Band bottom of a centred rectangular array of quantum dots with plane group c2mm

A particle in the infinite continuum has H = −∇²/(4π²) + V. The cell is spanned by perpendicular vectors of lengths 1 and 1.25, with the extra translation (1/2, 1/2). With centres in fractional coordinates, V = −2 in discs of radius 0.17 centred at (0.2, 0) and (0.3, 1/2); and V = 0 elsewhere. Bound its least energy E₀.

Bounds are rounded outwards (lower ones down, upper ones up), and each term in a sum's upper bound is rounded up. Percentage widths come from the printed numbers.

The discs fill f = 4×π×0.17²/1.25 ≈ 0.29053 of the cell. So ⟨V⟩ ≈ −0.5811, its variance is σ² ≈ 0.8245, and −2 ≤ E₀ ≤ −0.581. Wave vectors are listed in the reciprocal basis, so exp(2πi G·r) is periodic for integers G = (h, j) with h + j even, and |G|² = h² + 0.64j². The ground state is periodic, and every wave but the constant has kinetic energy t = |G|² ≥ 1.64. Temple's bound is ⟨V⟩ − σ²/(1.64 − 2 − ⟨V⟩) ≥ −4.32, no better than min V. Capping all those t at 1.64 lowers H to 1.64 + V minus 1.64 times the projector on the constant. So E is a lower bound if 1.64 + V − E is positive, with harmonic mean at least 1.64. At E = −1.173 that mean is 1/(0.29053/0.813 + 0.70947/2.813) ≈ 1.6405.

The Fourier coefficients are V(G) = V f F S, where F = 2J₁(x)/x at x = 2π|G| × radius, and S is the mean of exp(−2πi G·r) over the centres. Let w sum |V(G)|² over a set of equivalent G, so that by Parseval the w total σ². Off the constant, H ≥ t − 2, so by the Schur complement any E below −0.36 with Σ w/(t − 2 − E) ≤ ⟨V⟩ − E is a lower bound. Try E = −0.985, with F and w calculated from unrounded values:

G | count | t | x | F | S | w | w/(t − 1.015) ≤
(1, 1) | 4 | 1.64 | 1.37 | 0.784 | 0.309 | 0.07920 | 0.1268
(0, 2) | 2 | 2.56 | 1.71 | 0.677 | 1 | 0.3093 | 0.2002
(2, 0) | 2 | 4 | 2.14 | 0.528 | −0.809 | 0.1233 | 0.0414
(2, 2) | 4 | 6.56 | 2.74 | 0.315 | −0.809 | 0.08755 | 0.0158
(1, 3) | 4 | 6.76 | 2.78 | 0.300 | 0.309 | 0.0116 | 0.0021
(3, 1) | 4 | 9.64 | 3.32 | 0.129 | −0.809 | 0.0147 | 0.0018
(0, 4) | 2 | 10.24 | 3.42 | 0.100 | 1 | 0.00682 | 0.0008
(2, 4) | 4 | 14.24 | 4.03 | −0.039 | −0.809 | 0.00131 | 0.0001

The remaining 0.191, or 23% of σ², has t ≥ 14.76 and adds at most 0.0139. The total, 0.4029, is under ⟨V⟩ − E ≥ 0.4039, so E₀ ≥ −0.985, which beats −1.173.

In real space, cut out a disc of radius 0.2 around each dot, with a free (Neumann) wall, which can only lower the energy. These don't overlap, and H ≥ 0 between them. At E = −1.484 the radial solution J₀(qr) has q ≈ 4.513, no node, and u′/u ≈ −1.87 at r = 0.17. The outer solution, with decay rate 7.654 and no slope at the wall, has the lower value −1.88 there. Joined, they make a positive u with Hu ≥ Eu, so E₀ ≥ −1.484, which is no better than −0.985.

Now keep all waves below t = Λ, and write [g] for a function's matrix in them. Schur's bound subtracts ([V²] − [V]²)/(Λ − 2 − E) from [V]. Capping the kinetic energy at Λ replaces [V] by [1/(Λ + V − E)]⁻¹ − Λ + E, since a positive g is at least [1/g]⁻¹. Either way, E is a lower bound if t plus that matrix has no eigenvalue below E.

waves | Λ | Ritz (upper) | Schur | capped | width/(⟨V⟩ − E₀) | time
1 | 1.64 | −0.58 | −1.39 | −1.18 | 238% | 4 ms
9 | 6.56 | −0.794 | −0.890 | −0.870 | 30% | 4 ms
23 | 14.2 | −0.828 | −0.847 | −0.846 | 7.1% | 5 ms
67 | 36 | −0.8319 | −0.8360 | −0.8359 | 1.6% | 12 ms
199 | 102 | −0.83281 | −0.83370 | −0.83369 | 0.35% | 62 ms
593 | 306 | −0.83306 | −0.83324 | −0.83324 | 0.071% | 0.7 s

So −0.83324 ≤ E₀ ≤ −0.83306. From 67 waves on, the width falls about as Λ^−1.4. The Ritz state has kinetic energy 0.26, and 55% of its weight in the discs, which fill 29%.

Second-order perturbation theory has Σw/t ≈ 0.0483 + 0.1208 + 0.0308 + 0.0133 + 0.0017 + 0.0015 + 0.0007 + 0.0001, plus at most 0.0130. Its energy, in [−0.812, −0.798], is provably too high.

At other strengths:

V scaled by | ⟨V⟩ | capped, one wave | E₀ from 199 waves
−1 | 0.581 | 0.283 | [0.4066, 0.4072]
0.25 | −0.145 | −0.181 | [−0.1599, −0.1597]
1 | −0.581 | −1.173 | [−0.83369, −0.83281]
4 | −2.324 | −6.912 | [−5.429, −5.418]